From DG towards DQG, one inequality at a time: NF₂, (5e, 5o)

The model geometry is C2v, with these bond lengths in Å: each N–F 1.33. Angle: F1–N–F2 104°. H is the Coulomb Hamiltonian of 5 electrons in the 5 natural orbitals of a ²B₁ CASSCF/cc-pVDZ solution, with 10 inner orbitals (5 a₁, 1 a₂, 1 b₁, 3 b₂) kept full. This finite model is defined by its integrals in double precision, and its lower bounds say nothing about the continuum.

Orbitals (C2v labels; main atomic weights):
1 (b₂): σ(N–F); F 2p 69%, N 2p 30%
2 (a₁): σ(N–F); F 2p 58%, N 2p 38%
3 (b₁): N 2pπ
4 (a₁): σ*(N–F); N 2p 40%, F 2p 35%
5 (b₂): σ*(N–F); N 2p 59%, F 2p 28%

The determinant Φ with occupations |22100⟩ and unpaired spins up lies at −253.1676 hartree. E is H's lowest doublet eigenvalue, in millihartree (mEh) from there, and −E will be called the correlation energy. Starting from the DG lower bound, how much does each short violated inequality of type Q buy?

Energy bounds are rounded outwards (lower ones down, upper ones up). The gaps and percentages that follow come from the printed numbers.

⟨H⟩ is linear in the one- and two-electron density matrices (the moments), so its minimum under conditions that every state obeys is a lower bound, here certified in interval arithmetic. The minimizing moments are called the optimum. With annihilators a, occupations n = a†a and their total N, ⟨B†B⟩ ≥ 0 for any linear combination B of monomials aa (D), a†a† (Q) or a†a (G). With S_z = S = 1/2, the sum rules are ⟨X(N↑ − 3)⟩ = ⟨X(N↓ − 2)⟩ = ⟨XS₊⟩ = 0 for X = 1 or a†a.

Full CI (19 ²B₁ functions) gives a state Ψ with the leading weights |22100⟩ 0.962, |11111⟩ 0.016, |20120⟩ 0.0078, |02102⟩ 0.0056, |02120⟩ 0.0041, |21110⟩ 0.0017 and occupations 1.963, 1.962, 1.000, 0.042, 0.033. Ψ proves E ≤ −70.243 and is numerically exact, so a lower bound's gap to that is its own slack. DG gives E ≥ −72.017, a gap of 2.5% of the correlation energy, and DQG gives E ≥ −71.509 (1.8%, in 0.05 s). Each step below finds a few monomials that expose a violation in the last optimum, imposes the condition on all their combinations (a small block of its matrix), and minimizes again. Progress is given as a share of the way from DG to DQG. Moments are uncertified, and those of the DG optimum include the occupations 1.962, 1.961, 1.000, 0.042, 0.035.

Step 1. The optimum violates Q on orbitals 2 [σ(N–F)] and 4 [σ*(N–F)]. Take B₁ = a†₄↑a†₄↓ and B₂ = a†₂↑a†₂↓.
rounded mean of | Ψ | DG
B₁†B₁ = (1−n₄↑)(1−n₄↓) = 1 − n₄↑ − n₄↓ + n₄↑n₄↓ | 0.970 | 0.974
B₂†B₂ = (1−n₂↑)(1−n₂↓) = 1 − n₂↑ − n₂↓ + n₂↑n₂↓ | 0.010 | 0.007
B₁†B₂ = a₄↓a₄↑a†₂↑a†₂↓ = a†₂↑a†₂↓a₄↓a₄↑ | −0.088 | −0.106
In the last column the cross term's size exceeds the Cauchy–Schwarz limit √(0.974×0.007) = 0.083. For B = B₁ + 7B₂, ⟨B†B⟩ = 0.974 + 49×0.007 − 14×0.106 = −0.167, against 0.228 in Ψ. Then E ≥ −71.907, up by 0.110, and 22% of the way.

Step 2. The optimum violates Q on orbitals 1 [σ(N–F)] and 4, 5 [σ*(N–F)]. Take B₁ = a†₅↑a†₅↓, B₂ = a†₄↑a†₄↓ and B₃ = a†₁↑a†₁↓.
rounded mean of | Ψ | after step 1
B₁†B₁ = (1−n₅↑)(1−n₅↓) = 1 − n₅↑ − n₅↓ + n₅↑n₅↓ | 0.9751 | 0.9765
B₂†B₂ = (1−n₄↑)(1−n₄↓) = 1 − n₄↑ − n₄↓ + n₄↑n₄↓ | 0.9698 | 0.9739
B₃†B₃ = (1−n₁↑)(1−n₁↓) = 1 − n₁↑ − n₁↓ + n₁↑n₁↓ | 0.0100 | 0.0104
B₁†B₂ = a₅↓a₅↑a†₄↑a†₄↓ = a†₄↑a†₄↓a₅↓a₅↑ | 0.0084 | 0.0111
B₁†B₃ = a₅↓a₅↑a†₁↑a†₁↓ = a†₁↑a†₁↓a₅↓a₅↑ | −0.0749 | −0.0949
B₂†B₃ = a₄↓a₄↑a†₁↑a†₁↓ = a†₁↑a†₁↓a₄↓a₄↑ | −0.0631 | −0.0647
For B = B₁ + B₂ + 11B₃, the last column gives ⟨B†B⟩ = 0.9765 + 0.9739 + 121×0.0104 + 2×0.0111 − 22×0.0949 − 22×0.0647 = −0.2802, against 0.1357 in Ψ. Then E ≥ −71.757, up by 0.150, and 51% of the way.

Step 3. The optimum violates Q on orbitals 1, 2 [σ(N–F)] and 4, 5 [σ*(N–F)]. Take B₁ = a†₁↑a†₅↑ and B₂ = a†₂↑a†₄↑.
rounded mean of | Ψ | after step 2
B₁†B₁ = (1−n₁↑)(1−n₅↑) = 1 − n₁↑ − n₅↑ + n₁↑n₅↑ | 0.0075 | 0.0046
B₂†B₂ = (1−n₂↑)(1−n₄↑) = 1 − n₂↑ − n₄↑ + n₂↑n₄↑ | 0.0050 | 0.0037
B₁†B₂ = a₅↑a₁↑a†₂↑a†₄↑ = a†₂↑a†₄↑a₅↑a₁↑ | −0.0061 | −0.0052
In the last column the cross term's size exceeds the Cauchy–Schwarz limit √(0.0046×0.0037) = 0.0041. For B = B₁ + B₂, ⟨B†B⟩ = 0.0046 + 0.0037 − 2×0.0052 = −0.0021, against 0.0003 in Ψ. Then E ≥ −71.707, up by 0.050, and 61% of the way.

Step 4. The optimum violates Q on orbitals 1, 2 [σ(N–F)] and 4, 5 [σ*(N–F)]. Take B₁ = a†₂↑a†₂↓, B₂ = a†₂↓a†₄↑ and B₃ = a†₁↓a†₅↑.
rounded mean of | Ψ | after step 3
B₁†B₁ = (1−n₂↑)(1−n₂↓) = 1 − n₂↑ − n₂↓ + n₂↑n₂↓ | 0.0098 | 0.0131
B₂†B₂ = (1−n₂↓)(1−n₄↑) = 1 − n₂↓ − n₄↑ + n₂↓n₄↑ | 0.0068 | 0.0061
B₃†B₃ = (1−n₁↓)(1−n₅↑) = 1 − n₁↓ − n₅↑ + n₁↓n₅↑ | 0.0089 | 0.0060
B₁†B₂ = (1 − n₂↓)a†₄↑a₂↑ | −0.0016 | −0.0036
B₁†B₃ = a₂↓a₂↑a†₁↓a†₅↑ = a†₁↓a†₅↑a₂↓a₂↑ | −0.0005 | −0.0028
B₂†B₃ = a₄↑a₂↓a†₁↓a†₅↑ = a†₁↓a†₅↑a₄↑a₂↓ | −0.0072 | −0.0058
For B = B₁ + 2B₂ + 2B₃, the last column gives ⟨B†B⟩ = 0.0131 + 4×0.0061 + 4×0.0060 − 4×0.0036 − 4×0.0028 − 8×0.0058 = −0.0105, against 0.0066 in Ψ. Then E ≥ −71.675, up by 0.032, and 67% of the way.

Step 5. The optimum violates Q on orbitals 1, 2 [σ(N–F)] and 4, 5 [σ*(N–F)]. Take B₁ = a†₂↑a†₅↑ and B₂ = a†₁↑a†₄↑.
rounded mean of | Ψ | after step 4
B₁†B₁ = (1−n₂↑)(1−n₅↑) = 1 − n₂↑ − n₅↑ + n₂↑n₅↑ | 0.01276 | 0.01318
B₂†B₂ = (1−n₁↑)(1−n₄↑) = 1 − n₁↑ − n₄↑ + n₁↑n₄↑ | 0.01049 | 0.01037
B₁†B₂ = a₅↑a₂↑a†₁↑a†₄↑ = a†₁↑a†₄↑a₅↑a₂↑ | −0.01139 | −0.01200
In the last column the cross term's size exceeds the Cauchy–Schwarz limit √(0.01318×0.01037) = 0.01169. For B = B₁ + B₂, ⟨B†B⟩ = 0.01318 + 0.01037 − 2×0.01200 = −0.00045, against 0.00047 in Ψ. Then E ≥ −71.639, up by 0.036, and 74% of the way.

Step 6. The optimum violates Q on orbitals 2 [σ(N–F)] and 3 [N 2pπ]. For B = a†₂↑a†₃↑, B†B = (1−n₂↑)(1−n₃↑) = 1 − n₂↑ − n₃↑ + n₂↑n₃↑ has the rounded mean 0.0000 in Ψ, but −0.0002 in that optimum. Then E ≥ −71.637, up by 0.002, and 75% of the way.

Step 7. The optimum violates Q on orbital 3 [N 2pπ]. For B = a†₃↑a†₃↓, B†B = (1−n₃↑)(1−n₃↓) = 1 − n₃↑ − n₃↓ + n₃↑n₃↓ has the rounded mean 0.00000 in Ψ, but −0.00005 in that optimum. Then E ≥ −71.636, up by 0.001, and 75% of the way.

Step 8. The optimum violates Q on orbitals 2 [σ(N–F)], 3 [N 2pπ] and 4 [σ*(N–F)]. Take B₁ = a†₄↑a†₄↓, B₂ = a†₂↑a†₂↓ and B₃ = a†₃↑a†₃↓.
rounded mean of | Ψ | after step 7
B₁†B₁ = (1−n₄↑)(1−n₄↓) = 1 − n₄↑ − n₄↓ + n₄↑n₄↓ | 0.96980 | 0.97301
B₂†B₂ = (1−n₂↑)(1−n₂↓) = 1 − n₂↑ − n₂↓ + n₂↑n₂↓ | 0.00983 | 0.01290
B₃†B₃ = (1−n₃↑)(1−n₃↓) = 1 − n₃↑ − n₃↓ + n₃↑n₃↓ | 0.00000 | 0.00000
B₁†B₂ = a₄↓a₄↑a†₂↑a†₂↓ = a†₂↑a†₂↓a₄↓a₄↑ | −0.08815 | −0.10251
B₁†B₃ = a₄↓a₄↑a†₃↑a†₃↓ = a†₃↑a†₃↓a₄↓a₄↑ | 0.00000 | 0.00002
B₂†B₃ = a₂↓a₂↑a†₃↑a†₃↓ = a†₃↑a†₃↓a₂↓a₂↑ | 0.00000 | −0.00059
For B = B₁ + 8B₂ + 29B₃, the last column gives ⟨B†B⟩ = 0.97301 + 64×0.01290 + 841×0.00000 − 16×0.10251 + 58×0.00002 − 464×0.00059 = −0.11415, against 0.18852 in Ψ. Then E ≥ −71.628, up by 0.008, and 77% of the way.

Step 9. The optimum violates Q on orbitals 2 [σ(N–F)] and 4, 5 [σ*(N–F)]. Take B₁ = a†₅↑a†₅↓, B₂ = a†₄↑a†₄↓ and B₃ = a†₂↑a†₂↓.
rounded mean of | Ψ | after step 8
B₁†B₁ = (1−n₅↑)(1−n₅↓) = 1 − n₅↑ − n₅↓ + n₅↑n₅↓ | 0.97510 | 0.97605
B₂†B₂ = (1−n₄↑)(1−n₄↓) = 1 − n₄↑ − n₄↓ + n₄↑n₄↓ | 0.96980 | 0.97296
B₃†B₃ = (1−n₂↑)(1−n₂↓) = 1 − n₂↑ − n₂↓ + n₂↑n₂↓ | 0.00983 | 0.01282
B₁†B₂ = a₅↓a₅↑a†₄↑a†₄↓ = a†₄↑a†₄↓a₅↓a₅↑ | 0.00838 | 0.01070
B₁†B₃ = a₅↓a₅↑a†₂↑a†₂↓ = a†₂↑a†₂↓a₅↓a₅↑ | −0.04133 | −0.04728
B₂†B₃ = a₄↓a₄↑a†₂↑a†₂↓ = a†₂↑a†₂↓a₄↓a₄↑ | −0.08815 | −0.10249
For B = B₁ + 2B₂ + 19B₃, the last column gives ⟨B†B⟩ = 0.97605 + 4×0.97296 + 361×0.01282 + 4×0.01070 − 38×0.04728 − 76×0.10249 = −0.04717, against 0.16651 in Ψ. Then E ≥ −71.628, with no visible gain.

Step 10. The optimum violates Q on orbitals 1, 2 [σ(N–F)] and 4, 5 [σ*(N–F)]. Take B₁ = a†₂↑a†₅↓, B₂ = a†₁↑a†₄↓ and B₃ = a†₁↓a†₂↑.
rounded mean of | Ψ | after step 9
B₁†B₁ = (1−n₂↑)(1−n₅↓) = 1 − n₂↑ − n₅↓ + n₂↑n₅↓ | 0.01155 | 0.01278
B₂†B₂ = (1−n₁↑)(1−n₄↓) = 1 − n₁↑ − n₄↓ + n₁↑n₄↓ | 0.00931 | 0.00944
B₃†B₃ = (1−n₁↓)(1−n₂↑) = 1 − n₁↓ − n₂↑ + n₁↓n₂↑ | 0.00825 | 0.00738
B₁†B₂ = a₅↓a₂↑a†₁↑a†₄↓ = a†₁↑a†₄↓a₅↓a₂↑ | −0.00947 | −0.00995
B₁†B₃ = (1 − n₂↑)a†₁↓a₅↓ | 0.00152 | 0.00282
B₂†B₃ = a₄↓a₁↑a†₁↓a†₂↑ = a†₁↓a†₂↑a₄↓a₁↑ | 0.00058 | 0.00144
For B = 5B₁ + 6B₂ − 3B₃, the last column gives ⟨B†B⟩ = 25×0.01278 + 36×0.00944 + 9×0.00738 − 60×0.00995 − 30×0.00282 − 36×0.00144 = −0.00768, against 0.06348 in Ψ. Then E ≥ −71.627, up by 0.001, and 77% of the way.

Some later steps, taken in the same way:
step | type | the block's lowest eigenvalue | E ≥ | of the way | gap over −E
11 | Q | −0.000002 | −71.627 | 77% | 2.0%

At step 10, withdrawing the block of step 1, 2, 3, 4, 5, 6, 7, 8, 9 or 10 would cost under 0.001, 0.024, 0.095, 0.034, 0.042, 0.004, under 0.001, 0.008, 0.001 or 0.001 mEh. After step 11 the search finds nothing more to add. After step 11, the whole matrix still has an eigenvalue of −0.0032 in Q.